Do 5dπ and 5fσ cross in NeN¹⁶⁺?

An electron in ℝ³ has H = −½Δ − 10/r_A − 7/r_B in atomic units, with A and B fixed R apart. In ξ = (r_A+r_B)/R and η = (r_B−r_A)/R, the level 5dπ has axial angular momentum m = 1, 2 nodes in ξ and one node in η, and 5fσ has m = 0, one node in ξ and 3 nodes in η (the names are those of the united atom). Are their energies E(R) ever equal?

Bounds are rounded outwards (lower ones down, upper ones up). The column "apart by at least" and the percentage come from the printed bounds.

5dπ starts from charge 17's 5d as −289/50 − 1.541R². 4pπ and 5dπ never cross, so at large R they end at −25/8 (n = 4 on A) and −2 (n = 5 on A), 5dπ with parabolic numbers n₁ = 2, n₂ = 1. There it is about −2 − 7/R + 21/(4R²).
5fσ starts from charge 17's 5f as −289/50 − 1.028R². 2sσ, 3pσ, 4dσ and 5fσ never cross, so at large R they end at −25/2 (n = 2 on A), −49/8 (n = 2 on B), −50/9 (n = 3 on A) and −25/8 (n = 4 on A), 5fσ with parabolic numbers n₁ = 1, n₂ = 2. There it is about −25/8 − 7/R − 21/(5R²).
These series put 5dπ lower at small R and 5fσ lower at large R.

With E = −2p²/R², 2r_Ar_B(H−E) is the sum of X = −∂(ξ²−1)∂ + m²/(ξ²−1) + p²(ξ²−1) − 17Rξ on ξ > 1 and Y = −∂(1−η²)∂ + m²/(1−η²) + p²(1−η²) − 3Rη on |η| < 1. 5dπ pairs X's third eigenvalue α with Y's second β, and 5fσ the second with the fourth. As α + β grows with p and vanishes at the level, a level is above a trial energy exactly when its α + β > 0 there. On Laguerre and Legendre series, X and Y are diagonal plus a sum of squares. Dropping the squares beyond a cut gives exact floors under α and β, and zeroing the coefficients beyond it gives ceilings.
At R = 0.2 and p = 0.3413, 5dπ has α ≤ −6.075 and β ≤ 6.071, so α + β ≤ −0.004; 5fσ has α ≥ −12.055 and β ≥ 12.060, so α + β ≥ 0.005. So 5dπ < −2(0.3413/0.2)² < 5fσ.
At R = 0.3 and p = 0.514, 5dπ has α ≥ −6.12 and β ≥ 6.16, so α + β ≥ 0.04; 5fσ has α ≤ −12.159 and β ≤ 12.139, so α + β ≤ −0.02. So 5fσ < −2(0.514/0.3)² < 5dπ.
Hence they cross between 0.2 and 0.3. At 0.3, cuts at N Laguerre and L Legendre terms give:
N | L | 5fσ | 5dπ | apart by at least | time
4 | 5 | [−6.73, −5.73] | [−8.36, −5.79] | overlap | 10 ms
5 | 5 | [−6.18, −5.87] | [−7.53, −5.84] | overlap | 10 ms
6 | 5 | [−5.91, −5.87] | [−6.89, −5.85] | overlap | 10 ms
7 | 5 | [−5.91, −5.87] | [−6.37, −5.85] | overlap | 10 ms
8 | 5 | [−5.909, −5.878] | [−5.935, −5.851] | overlap | 10 ms
10 | 5 | [−5.909, −5.878] | [−5.852, −5.851] | 0.026 | 10 ms

Bisecting [0.2, 0.3], with cuts that enclose each level to 1/30 of their difference before rounding:
R | 5dπ | 5fσ | lower | N, L (each the larger of the two levels')
0.25 | [−5.8416, −5.8414] | [−5.8472, −5.8470] | 5fσ | 10, 6
0.22 | [−5.8330, −5.8329] | [−5.8315, −5.8314] | 5dπ | 11, 6
0.24 | [−5.8388, −5.8387] | [−5.8417, −5.8416] | 5fσ | 10, 6
0.23 | [−5.83592, −5.83591] | [−5.83638, −5.83637] | 5fσ | 11, 7
0.225 | [−5.83443, −5.83442] | [−5.83387, −5.83386] | 5dπ | 11, 7
0.228 | [−5.835322, −5.835320] | [−5.835366, −5.835365] | 5fσ | 11, 7
0.226 | [−5.83473, −5.83472] | [−5.83437, −5.83436] | 5dπ | 11, 7
0.227 | [−5.83503, −5.83502] | [−5.83487, −5.83486] | 5dπ | 11, 7
0.2275 | [−5.835173, −5.835171] | [−5.835114, −5.835113] | 5dπ | 11, 7
A crossing lies in [0.2275, 0.228], a range of 0.22%. The product RE falls as R grows, by the virial theorem, so the energy there is between 0.228×(−5.8354)/0.2275 ≥ −5.849 and 0.2275×(−5.8351)/0.228 ≤ −5.822, using long cuts for 5dπ's floor at 0.228 and its ceiling at 0.2275.

There, uncertified, 5dπ has kinetic energy 5.903, ⟨ξ⟩ = 6.59 and ⟨η⟩ = −0.02 in its eigenfunctions of X and Y, and 5fσ has 5.950, 8.88 and −0.02, so the slopes differ by 0.047/0.228 ≈ 0.21.

Since RE falls, on a stretch [x, y] the difference 5dπ − 5fσ is at least (y × 5dπ's floor at y − x × 5fσ's ceiling at x)/y:
on [0.568, 0.6], (0.568×6.21 − 0.6×5.77)/0.6 ≥ 0.108;
on [0.542, 0.568], (0.542×6.16 − 0.568×5.79)/0.568 ≥ 0.0880;
on [0.52, 0.542], (0.52×6.12 − 0.542×5.8)/0.542 ≥ 0.0715;
on [0.502, 0.52], (0.502×6.09 − 0.52×5.81)/0.52 ≥ 0.0691;
on [0.486, 0.502], (0.486×6.07 − 0.502×5.82)/0.502 ≥ 0.0565;
on [0.472, 0.486], (0.472×6.05 − 0.486×5.83)/0.486 ≥ 0.0457;
on [0.46, 0.472], (0.46×6.03 − 0.472×5.84)/0.472 ≥ 0.0366;
on [0.3, 0.3008], (0.3×5.878 − 0.3008×5.852)/0.3008 ≥ 0.0103.
With 48 more such stretches, not shown, that excludes a crossing from 0.3 to 0.6.